Replacing the long-range repulsion in a 13-dot piece of the square lattice by a short-range lower bound

The dots, with one orbital each, lie on a square grid:

 1   2   3   4
 5   6   7   8   9
    10  11  12  13

The 18 nearest-neighbour bonds are 1–2–3–4, 5–6–7–8–9, 10–11–12–13, 1–5, 2–6, 3–7, 4–8, 6–10, 7–11, 8–12 and 9–13. The Hamiltonian is H = −t Σ hᵢⱼ + U Σ nᵢ↑nᵢ↓ + Σ Vᵢⱼnᵢnⱼ, where hᵢⱼ = Σσ (c†ᵢσ cⱼσ + h.c.) hops along a bond. Here t = 1 and U = 8, so energies are in units of t. The last sum has each pair of dots once. At r spacings apart, Vᵢⱼ is 1.6/r rounded to 0.01.

E₀ is the lowest energy of this finite extended Hubbard model with three electrons. How much of the repulsion can a short-range model keep, while staying below it as an operator?

Bounds are rounded outwards (lower ones down, upper ones up), and the uniform repulsion W is rounded down. Errors come from the printed numbers.

Up to one-body terms the repulsion is ½Σᵢⱼ Vᵢⱼnᵢnⱼ, with Vᵢᵢ = U. Some of its rows are:
dot 1: 8.00, 1.60, 0.80, 0.53, 1.60, 1.13, 0.72, 0.51, 0.39, 0.72, 0.57, 0.44, 0.36
dot 2: 1.60, 8.00, 1.60, 0.80, 1.13, 1.60, 1.13, 0.72, 0.51, 0.80, 0.72, 0.57, 0.44
dot 3: 0.80, 1.60, 8.00, 1.60, 0.72, 1.13, 1.60, 1.13, 0.72, 0.72, 0.80, 0.72, 0.57
dot 4: 0.53, 0.80, 1.60, 8.00, 0.51, 0.72, 1.13, 1.60, 1.13, 0.57, 0.72, 0.80, 0.72
dot 5: 1.60, 1.13, 0.72, 0.51, 8.00, 1.60, 0.80, 0.53, 0.40, 1.13, 0.72, 0.51, 0.39
dot 6: 1.13, 1.60, 1.13, 0.72, 1.60, 8.00, 1.60, 0.80, 0.53, 1.60, 1.13, 0.72, 0.51

Put xᵢ = nᵢ − ρᵢ, with ρ = (0.25, 0.27, 0.2, 0.13, 0.23, 0.29, 0.26, 0.29, 0.23, 0.13, 0.2, 0.27, 0.25) rounded from the symmetry-averaged density of H's numerical ground state, so that Σxᵢ = 0; all eigenvalues below are on such neutral vectors. If V − W is positive semidefinite on them, dropping ½x·(V − W)x can only lower the energy. This is Onsager's argument, and it leaves the repulsion W and a one-body potential. The simpler model's ground state, tried in the full H, also gives an upper bound. A uniform on-site W can be as large as V's least eigenvalue, 5.614, whose charge pattern is (0.13, −0.27, 0.32, −0.19, −0.13, 0.38, −0.48, 0.38, −0.13, −0.19, 0.32, −0.27, 0.13). With W = 5.61, the dropped term's mean in H's numerical ground state is spread over V's eigenvectors as follows.

eigenvalue v | ⟨x²⟩ along it | ½(v − 5.61)⟨x²⟩
5.614 | 0.2428 | 0.0005
5.825 | 0.2541 | 0.027
6.045 | 0.1863 | 0.041
6.127 | 0.2250 | 0.058
6.267 | 0.2367 | 0.078
6.517 | 0.2278 | 0.103
6.684 | 0.1955 | 0.105
6.906 | 0.2287 | 0.148
7.133 | 0.1867 | 0.142
8.288 | 0.1381 | 0.185
8.676 | 0.1347 | 0.206
10.531 | 0.0697 | 0.171

A small semidefinite program then chooses, for each of three ranges, a W that is positive semidefinite on neutral vectors and makes that mean nearly least, and V − W ⪰ 0 is checked exactly after rounding. The table has one entry of each symmetry class where some W isn't 0.

dot or pair | V | W on-site | W up to one bond | W up to two bonds
1 | 8.00 | 5.68 | 7.08 | 7.45
2 | 8.00 | 5.89 | 6.35 | 7.34
3 | 8.00 | 5.19 | 6.71 | 7.11
4 | 8.00 | 6.43 | 6.29 | 6.91
5 | 8.00 | 6.33 | 6.82 | 7.07
6 | 8.00 | 5.20 | 6.27 | 6.86
7 | 8.00 | 5.73 | 6.27 | 6.92
1–2 | 1.60 | 0 | 0.42 | 1.08
1–5 | 1.60 | 0 | 0.69 | 0.92
2–3 | 1.60 | 0 | 0.43 | 0.91
2–6 | 1.60 | 0 | 0.17 | 0.77
3–4 | 1.60 | 0 | 0.46 | 0.77
3–7 | 1.60 | 0 | 0.34 | 0.66
4–8 | 1.60 | 0 | 0.20 | 0.62
5–6 | 1.60 | 0 | 0.33 | 0.66
6–7 | 1.60 | 0 | 0.27 | 0.60
1–3 | 0.80 | 0 | 0 | 0.21
1–6 | 1.13 | 0 | 0 | 0.38
2–4 | 0.80 | 0 | 0 | 0.20
2–5 | 1.13 | 0 | 0 | 0.46
2–7 | 1.13 | 0 | 0 | 0.30
2–10 | 0.80 | 0 | 0 | 0.02
3–6 | 1.13 | 0 | 0 | 0.25
3–8 | 1.13 | 0 | 0 | 0.29
4–7 | 1.13 | 0 | 0 | 0.21
4–9 | 1.13 | 0 | 0 | 0.22
5–7 | 0.80 | 0 | 0 | −0.03
6–8 | 0.80 | 0 | 0 | 0.02

Each interacting model's energy is certified by Cholesky factorization in every spin sector, in about 0.1 s. The best determinant found gives −4.588, which is 0.427 above the last row's upper bound. Errors are measured from that bound, as shares of this correlation energy.

W | largest eigenvalue of V − W | dropped term's mean in H's state | Σ⟨nᵢ↑nᵢ↓⟩ in the simpler model | E₀ ≥ | E₀ ≤ | lower bound's error
none (Hartree) | 10.53 | 7.791 | 0.15 | −13.212 | −4.175 | 1920%
uniform on-site | 4.92 | 1.265 | 0.04 | −6.334 | −4.953 | 309%
on-site | 4.73 | 1.121 | 0.04 | −6.193 | −4.949 | 276%
up to one bond | 3.14 | 0.403 | 0.03 | −5.440 | −4.991 | 100%
up to two bonds | 1.41 | 0.138 | 0.03 | −5.157 | −5.013 | 33%
all of V | 0.00 | 0.000 | 0.03 | −5.016 | −5.015 | –

Cutting V off in the fluctuations x, while keeping the one-body potential, isn't safe. Taking U alone or U and the bonds' Vᵢⱼ as W leaves least eigenvalues of −2.39 and −1.97 in V − W, and gives energies of about −3.539 and −4.566, both above E₀.